Sturmian bounds for H₈⁷⁺ as a piece of the diamond lattice

Nuclei 1–8, each of charge 1, are fixed at (0,2,2), (1,1,1), (1,3,3), (2,0,2), (2,2,0), (2,2,4), (3,1,3) and (3,3,1), in units of 1.2/√3. An electron in ℝ³, at distances r₁, …, r₈ from them, has H = −½Δ − 1/r₁ − … − 1/r₈ in atomic units. We enclose its ground energy E.

Bounds are rounded outwards (lower ones down, upper ones up), and the ratios Mv/v up for E's lower bound and down for its upper one. Gaps and percentages of −E come from the printed bounds.

The point group Cs makes the sites within {1,4} and {3,7} equivalent. The table gives the distances Rᵢⱼ, the potential of the other charges Zⱼ, and ⟨H⟩ (rounded up) in each nucleus's own 1s orbital. Distances, overlaps and matrices are shown rounded, but used unrounded.
site | to 1 | to 2 | to 3 | to 4 | to 5 | to 6 | to 7 | to 8 | Σ Zⱼ/Rᵢⱼ | 1s energy
1 | 0 | 1.2 | 1.2 | 1.96 | 1.96 | 1.96 | 2.30 | 2.30 | 4.07 | −4.11
2 | 1.2 | 0 | 1.96 | 1.2 | 1.2 | 2.30 | 1.96 | 1.96 | 4.47 | −4.36
3 | 1.2 | 1.96 | 0 | 2.30 | 2.30 | 1.2 | 1.96 | 1.96 | 4.07 | −4.11
5 | 1.96 | 1.2 | 2.30 | 1.96 | 0 | 2.77 | 2.30 | 1.2 | 3.92 | −3.99
6 | 1.96 | 2.30 | 1.2 | 1.96 | 2.77 | 0 | 1.2 | 2.30 | 3.92 | −3.99
8 | 2.30 | 1.96 | 1.96 | 2.30 | 1.2 | 2.30 | 1.96 | 0 | 3.67 | −3.87
Site 2 gives E ≤ −4.36, and merging all 8 units of charge gives E ≥ −32.

In the inner product of −½Δ + k²/2, k/rᵢ = Σₙ Pᵢₙ/n, where Pᵢₙ projects on the n² Sturmians of shell n about site i (hydrogen orbitals, all with exponent k). So H ≥ −k²/2 exactly when K = Σ ZᵢPᵢₙ/n is at most k (Birman–Schwinger). Past shell N, replacing 1/n by 1/(N+1) raises K and gives a lower bound on E, while replacing it by 0 gives an upper bound. As Σₙ Pᵢₙ = 1, either leaves a finite matrix.

For N = 1, K ≤ 4 + ½Σ ZᵢPᵢ₁, and that sum's nonzero eigenvalues are those of Mᵢⱼ = S(Rᵢⱼ)Zⱼ, with the overlap S(R) = (1+kR)e^(−kR). For a positive v, the top one lies between the least and greatest (Mv)ᵢ/vᵢ (Collatz–Wielandt). At k = 4.6, S(1.2) = 0.026, S(1.96) = 0.0012 and the rest are under 0.0005. Here are M, with its columns summed over equivalent sites, and a v:
M | 1,4 | 2 | 3,7 | 5 | 6 | 8 | v | Mv/v
1 | 1.001 | 0.026 | 0.026 | 0.001 | 0.001 | <0.001 | 1 | 1.057
2 | 0.052 | 1 | 0.002 | 0.026 | <0.001 | 0.001 | 1 | 1.083
3 | 0.026 | 0.001 | 1.001 | <0.001 | 0.026 | 0.001 | 1 | 1.057
5 | 0.002 | 0.026 | 0.001 | 1 | <0.001 | 0.026 | 1 | 1.056
6 | 0.002 | <0.001 | 0.052 | <0.001 | 1 | <0.001 | 1 | 1.056
8 | 0.001 | 0.001 | 0.002 | 0.026 | <0.001 | 1 | 1 | 1.031
So K ≤ 4 + 1.083/2 ≤ 4.6, and E ≥ −10.58.
For the upper bound, K ≥ Σ ZᵢPᵢ₁. At k = 2, S(1.2) = 0.308, S(1.96) = 0.098, S(2.30) = 0.056 and S(2.77) = 0.026. Here are M, with its columns summed over equivalent sites, and a v:
M | 1,4 | 2 | 3,7 | 5 | 6 | 8 | v | Mv/v
1 | 1.098 | 0.308 | 0.365 | 0.098 | 0.098 | 0.056 | 17 | 2.016
2 | 0.617 | 1 | 0.195 | 0.308 | 0.056 | 0.098 | 20 | 2.012
3 | 0.365 | 0.098 | 1.098 | 0.056 | 0.308 | 0.098 | 16 | 2.022
5 | 0.195 | 0.308 | 0.113 | 1 | 0.026 | 0.308 | 15 | 2.025
6 | 0.195 | 0.056 | 0.617 | 0.026 | 1 | 0.056 | 15 | 2.025
8 | 0.113 | 0.098 | 0.195 | 0.308 | 0.056 | 1 | 12 | 2.039
So K reaches 2.012 ≥ 2, and E ≤ −2.

More shells, with k tuned, give these bounds in interval arithmetic. Only functions invariant under Cs are needed, as the ground state is positive.
N | functions | tail 8/(N+1) | lower | upper | gap/(−E) | time
1 | 6 | 4 | −10.3 | −2.0 | 158% | 30 ms
2 | 26 | 8/3 | −6.25 | −3.30 | 56% | 40 ms
3 | 68 | 2 | −5.43 | −4.41 | 19% | 40 ms
4 | 140 | 8/5 | −5.30 | −5.02 | 5.3% | 60 ms
6 | 406 | 8/7 | −5.257 | −5.220 | 0.71% | 0.2 s
8 | 888 | 8/9 | −5.250 | −5.236 | 0.27% | 1.0 s
10 | 1650 | 8/11 | −5.2474 | −5.2403 | 0.14% | 4.5 s
From N = 6 to 10 the gap falls like N^−3.2. The upper bound passes site 2's −4.36 by N = 3. An uncertified Ritz calculation in 380 Gaussians gives −5.2447.

A cut only misprices the weight beyond it. Here, uncertified, are the N = 10 trial state's weights ⟨Pᵢₙ⟩ in percent, the Gaussians' ⟨1/rᵢ⟩ = −∂E/∂Zᵢ, and the same derivative of the N = 2 lower bound.
site | n=1 | 2 | 3 | 4 | 5 | 6 | n>6 | ⟨1/rᵢ⟩ | at N=2
1 | 11.5 | 27.8 | 34.9 | 19.8 | 4.0 | 0.7 | 1.3 | 0.824 | 1.30
2 | 21.3 | 35.0 | 27.9 | 11.6 | 2.7 | 0.6 | 0.9 | 0.992 | 1.54
3 | 9.4 | 23.3 | 32.6 | 24.1 | 7.9 | 1.0 | 1.7 | 0.762 | 1.22
5 | 7.1 | 20.4 | 32.7 | 26.5 | 9.6 | 1.8 | 1.9 | 0.713 | 1.20
6 | 6.6 | 18.8 | 30.6 | 26.9 | 12.1 | 2.7 | 2.3 | 0.690 | 1.18
8 | 4.0 | 14.4 | 31.0 | 33.5 | 13.8 | 1.0 | 2.3 | 0.633 | 1.04
So ⟨−½Δ⟩ ≈ −5.245 + 2×0.824 + 0.992 + 2×0.762 + 0.713 + 0.690 + 0.633 ≈ 0.96. Cutting only some sites from 8 shells to 2 drops the lower bound from −5.250 to −5.426 for {3,7} (3.4% of −E), −5.369 for {1,4} (2.3%), −5.366 for {8} (2.2%), −5.361 for {6} (2.1%), −5.346 for {5} (1.8%) and −5.288 for {2} (0.73%).

Changing the charge of {5}, at N = 8:
charge | E
0.25 | [−4.770, −4.756]
0.5 | [−4.920, −4.907]
0.75 | [−5.079, −5.065]
1 | [−5.250, −5.236]
1.25 | [−5.439, −5.423]
1.5 | [−5.659, −5.636]
E is concave in it, with slope −⟨1/r₅⟩. So the chords from 1 to 0.5 and 1.25 prove 0.63 ≤ ⟨1/r₅⟩ ≤ 0.812.